Barta and Temple with polynomials for a Coulomb-plus-quadratic potential in a disc

(a) A particle in the unit disc, with ψ = 0 on the boundary, has H = −∇² + V with V = 2r² − 2/r (ħ²/2m = 1). E₀ is its lowest energy with angular momentum ℓ = 1. Enclose E₀.
(b) As in (a), with V = 8r² − 2/r.

Bounds are rounded outwards (lower ones down, upper ones up), the second level without V is rounded down, and energy variances are rounded up. Gaps and percentages come from the rounded numbers as printed.

(a) Writing ψ = re^(iθ)f(r) makes f a radial function in 4 dimensions, with ∇²f = f″ + 3f′/r and weight r³.

If f > 0 inside, Barta's inequality gives E₀ ≥ inf U, where U = Hf/f.

For f = (1 − r)(1 − r/2) = 1 − 3r/2 + r²/2, Hf = 5/(2r) − 1 − r + 2r² − 3r³ + r⁴, and
  r(2 − r)(1 − r)(U − 29/3) = 5 − 64r/3 + 27r² − 17r³/3 − 6r⁴ + 2r⁵ = (r − 1/2)²[2r(r − 1)² + (83/6 − 73r/6)] + 4(r − 119/192)² + 47/9216 ≥ 0
so E₀ ≥ 29/3 > 9.6666.

For f = (1 − r)(1 − r/4 − r²/4) = 1 − 5r/4 + r³/4, Hf = 7/(4r) + 5/2 − 15r/4 + 3r²/2 − 5r³/2 + r⁵/2, and
  r(4 − r − r²)(U − 41/4) = 7 − 24r + 49r²/4 + 73r³/4 − 2r⁴ − 2r⁵ = (r − 1/2)²[r(1 − r)(6 + 2r) + 35r/4 + 28] + 5r/16 ≥ 0
so E₀ ≥ 41/4 = 10.25.

Without V the second level of this sector is j² > 49, with j the second zero of the Bessel function of order 1. As for hydrogen, −(1/10)∇² − 2/r ≥ −(2/3)²/(1/10) = −40/9, which leaves 9/10 of the kinetic energy. As
  V + 2/r = 2r² ≥ 0
H's second level is E₁ ≥ 441/10 − 40/9 > 39 = ρ. If E₁ ≥ ρ, then (H − E₀)(H − ρ) ≥ 0, so a state of mean energy η < ρ and variance σ² gives Temple's bounds η − σ²/(ρ − η) ≤ E₀ ≤ η.

For f = 1 − r − r²/2 + r³/2, (H − 11)f = 1/r − 5 + 9r/2 + 13r²/2 − 15r³/2 − r⁴ + r⁵. Averaging over the normalized measure, ⟨rⁿ⟩ = 4/(n + 4). Then
  ‖f‖² = ⟨1 − 2r + 2r³ − 3r⁴/4 − r⁵/2 + r⁶/4⟩ = 1 − 8/5 + 8/7 − 3/8 − 2/9 + 1/10 = 23/504
  (f, (H − 11)f) = ⟨1/r − 6 + 9r + 5r² − 75r³/4 + 11r⁴/2 + 9r⁵ − 17r⁶/4 − r⁷ + r⁸/2⟩ = 4/3 − 6 + 36/5 + 10/3 − 75/7 + 11/4 + 4 − 17/10 − 4/11 + 1/6 = 5/924
  ‖(H − 11)f‖² = ⟨1/r² − 10/r + 34 − 32r − 239r²/4 + 263r³/2 − 53r⁴/4 − 233r⁵/2 + 209r⁶/4 + 28r⁷ − 14r⁸ − 2r⁹ + r¹⁰⟩ = 2 − 40/3 + 34 − 128/5 − 239/6 + 526/7 − 53/8 − 466/9 + 209/10 + 112/11 − 14/3 − 8/13 + 2/7 = 21223/360360
so η = 11 + (5/924)/(23/504) = 2813/253 and σ² = (21223/360360)/(23/504) − (30/253)² < 1.28. Thus E₀ ≥ 2813/253 − 1.28/(39 − 2813/253) > 11.0726.

So 11.0726 ≤ E₀ ≤ 11.1186, a gap of 0.31% of the kinetic energy (14.8). Numerically (uncertified) E₀ ≈ 11.11433. On the same scale the lower bounds 9.6666, 10.2500 and 11.0726 miss it by 9.8%, 5.8% and 0.28%, and the upper by 0.029%.

(b) For f = (1 − r)(1 − 3r/5) = 1 − 8r/5 + 3r²/5, Hf = 14/(5r) − 8/5 − 6r/5 + 8r² − 64r³/5 + 24r⁴/5, and
  r(5 − 3r)(U − 58/5) = 14 − 52r + 174r²/5 + 40r³ − 24r⁴ = (r − 1/2)²[(1 − r)(8 + 24r) + 48] + 4r²/5 ≥ 0
so E₀ ≥ 58/5 = 11.6.

As for hydrogen, −(1/10)∇² − 2/r ≥ −(2/3)²/(1/10) = −40/9, which leaves 9/10 of the kinetic energy. As
  V + 2/r = 8r² ≥ 0
H's second level is E₁ ≥ 441/10 − 40/9 > 39 = ρ.

For f = 1 − r − r²/2 + r³/2, (H − 13)f = 1/r − 7 + 13r/2 + 27r²/2 − 29r³/2 − 4r⁴ + 4r⁵. Averaging over the normalized measure, ⟨rⁿ⟩ = 4/(n + 4). Then
  ‖f‖² = ⟨1 − 2r + 2r³ − 3r⁴/4 − r⁵/2 + r⁶/4⟩ = 1 − 8/5 + 8/7 − 3/8 − 2/9 + 1/10 = 23/504
  (f, (H − 13)f) = ⟨1/r − 8 + 13r + 11r² − 139r³/4 + 7r⁴ + 22r⁵ − 37r⁶/4 − 4r⁷ + 2r⁸⟩ = 4/3 − 8 + 52/5 + 22/3 − 139/7 + 7/2 + 88/9 − 37/10 − 16/11 + 2/3 = −2/3465
  ‖(H − 13)f‖² = ⟨1/r² − 14/r + 62 − 64r − 703r²/4 + 741r³/2 + 231r⁴/4 − 999r⁵/2 + 617r⁶/4 + 224r⁷ − 100r⁸ − 32r⁹ + 16r¹⁰⟩ = 2 − 56/3 + 62 − 256/5 − 703/6 + 1482/7 + 231/8 − 222 + 617/10 + 896/11 − 100/3 − 128/13 + 32/7 = 2461/24024
so η = 13 + (−2/3465)/(23/504) = 16429/1265 and σ² = (2461/24024)/(23/504) − (16/1265)² < 2.25. Thus E₀ ≥ 16429/1265 − 2.25/(39 − 16429/1265) > 12.900.

So 12.900 ≤ E₀ ≤ 12.988, a gap of 0.59% of the kinetic energy (15.0). Numerically (uncertified) E₀ ≈ 12.9541. On the same scale the lower bounds 11.600 and 12.900 miss it by 9.0% and 0.36%, and the upper by 0.23%.